From density inequalities to an energy bound: Es¹⁹⁺

The einsteinium ion Es¹⁹⁺ has 80 electrons and a fixed nucleus, with H = Σᵢ(−½∇ᵢ² − 99/rᵢ) + W (continuum, nonrelativistic, atomic units), where W sums 1/rᵢⱼ over 3160 pairs. A state with density ρ has kinetic energy T ≥ K∫ρ^(5/3) with K = 2.235 (Lieb–Thirring, with Frank, Hundertmark, Jex and Nam's constant), and ⟨W⟩ ≥ D(ρ) − C∫ρ^(4/3) with C = 1.68 (Lieb–Oxford), where D is the Hartree energy. Use them to bound Es¹⁹⁺'s lowest energy E.

Bounds are rounded outwards (lower ones down, upper ones up). Gaps and percentages come from the printed numbers.

The Hartree–Fock determinant [Xe] 4f¹⁴ 5d¹⁰ 5f² ³H gives E ≤ −30434. It has T = 30434 against K∫ρ^(5/3) = 22669, and a repulsion 472 below its Hartree energy against the allowance C∫ρ^(4/3) = 1035 (ρ spherically averaged). So Lieb–Thirring gives away 7765, or 26% of T, and Lieb–Oxford 563.

Without W, Lieb–Thirring gives E ≥ −1.471 × 99² × 80^(1/3) ≥ −62123, where the exact shells give −99²(2/2 + 8/8 + 18/18 + 32/32 + 20/50) ≥ −43125. To keep W, use D(ρ) ≥ ∫Vρ − D(σ), which drops D(ρ − σ) ≥ 0. Here σ is a sum of Gaussians of charges q and radii a, with the potential V = Σq erf(r/a)/r. Then E ≥ 80μ − D(σ) + ∫min[Kρ^(5/3) − Cρ^(4/3) − (99/r − V + μ)ρ], minimized over ρ at each point. With (q, a) = (1.6, 0.0075), (8.7, 0.036), (26.4, 0.11), (43.1, 0.33) and μ = −22, E ≥ −46011. That is still 2886 below the bare shells.

Instead, apply Lieb–Thirring only to a share ε of T, just to tame the concave term, and keep the rest exact. As f(ρ) = εKρ^(5/3) − Cρ^(4/3) ≥ −C²ρ/(4εK), that costs about εT + 80C²/(4εK) = 30434ε + 25.3/ε, which suggests ε ≈ 0.029. The full bound is best at ε = 0.028, which leaves 80 electrons in h = −0.486∇² − 99/r + V − C²/(0.112K), a shift of about 11.3. Then (q, a) = (1.2, 0.0085), (4.9, 0.033), (14.2, 0.087), (32.7, 0.23), (27.1, 0.56) gives D(σ) ≤ 10770.59 (the unrounded sum of self-energies near 67.6, 290, 925, 1855, 523 and cross terms near 195, 220, 192, 65.5, 844, 778, 267, 2131, 766, 1652) and, per electron, the lower bounds 1s² −4410.82, 2s² −791.13, 2p⁶ −766.79, 3s² −220.80, 3p⁶ −208.95, 3d¹⁰ −186.91, 4s² −75.03, 4p⁶ −69.51, 4d¹⁰ −59.24, 4f¹⁴ −45.04, 5s² −35.03, 5p⁶ −32.77, 5d¹⁰ −28.75, 5f² −23.81, so E ≥ −20960.92 − 10770.59 ≥ −31732.

A better line under f is a tangent to its convex envelope g, taken at the local value of σ: f(ρ) ≥ g(σ) + g′(σ)(ρ − σ). For ε = 0.041, g = f above ρ = (C/(2εK))³ = 770, where the determinant has about 21 electrons. Now h = −0.4795∇² − 99/r + V + g′(σ), with (q, a) = (0.14, 0.0044), (1.2, 0.01), (5, 0.035), (14, 0.088), (33.1, 0.23), (26.6, 0.56). The tables give its terms at a few radii (adding V's parts as rounded), and then its filled levels beside the unscreened ones.

r | σ | V | g′(σ)
0.01 | 104000 | 14 + 101 + 157 + 179 + 162 + 54 = 667 | 232
0.03 | 13900 | 5 + 40 + 129 + 173 + 161 + 54 = 562 | 34.4
0.1 | 1450 | 1 + 12 + 50 + 125 + 153 + 53 = 394 | −5.79
0.3 | 110 | 0.5 + 4.0 + 16.7 + 46.7 + 103.2 + 48.9 = 220.0 | −7.70
1 | 1.12 | 0.1 + 1.2 + 5.0 + 14.0 + 33.1 + 26.3 = 79.7 | −7.70

subshell | electrons | −99²/(1.918n²) | determinant's orbital energy | level ≥
1s | 2 | −5110 | −4341 | −4266.54
2s | 2 | −1278 | −783 | −773.15
2p | 6 | −1278 | −760 | −752.20
3s | 2 | −568 | −216 | −215.81
3p | 6 | −568 | −204 | −205.20
3d | 10 | −568 | −182 | −184.98
4s | 2 | −319 | −68.8 | −71.39
4p | 6 | −319 | −63.1 | −66.22
4d | 10 | −319 | −52.6 | −56.37
4f | 14 | −319 | −37.9 | −42.52
5s | 2 | −204 | −26.4 | −31.62
5p | 6 | −204 | −23.9 | −29.46
5d | 10 | −204 | −19.4 | −25.53
5f | 2 | −204 | −14.2 | −20.59

With D(σ) ≤ 10801.15 (the unrounded sum of self-energies near 1.78, 57.4, 285, 889, 1900, 504 and cross terms near 17.4, 22.4, 25.1, 22.7, 7.50, 186, 214, 195, 64.3, 834, 803, 267, 2123, 741, 1641) and ∫[σg′(σ) − g(σ)] ≤ 347.27, E ≥ −20340.76 − 10801.15 − 347.27 ≥ −31490. Other shares, with σ refitted, give:

ε | constant shift: E ≥ | tangent: E ≥ | gain
0.01 | −32795 | −32786 | 9
0.02 | −31841 | −31762 | 79
0.08 | −32888 | −31688 | 1200
0.2 | −37584 | −32699 | 4885

Evaluating each step in the determinant splits the gap (uncertified):

step | constant, ε = 0.028 | tangent, ε = 0.041
Lieb–Oxford | 563 | 563
Lieb–Thirring on εT | 217 | 318
replacing f by a line | 502 | 163
D(ρ − σ) | 2 | 2
the rest (orbital relaxation, mesh and rounding) | 14 | 10

The pointwise, constant and tangent bounds miss the determinant by 51%, 4.3% and 3.5% of its energy. In the last, Lieb–Oxford causes 53% of the gap. The bound −31490 closes 92% of the bare shells' gap. Onsager's smearing, which needs no share of T, gives the best bound, E ≥ −30890. The pointwise, constant and tangent bounds took 0.8, 1 and 7 seconds, but the constant one started from the σ of Onsager's bound, which took 8.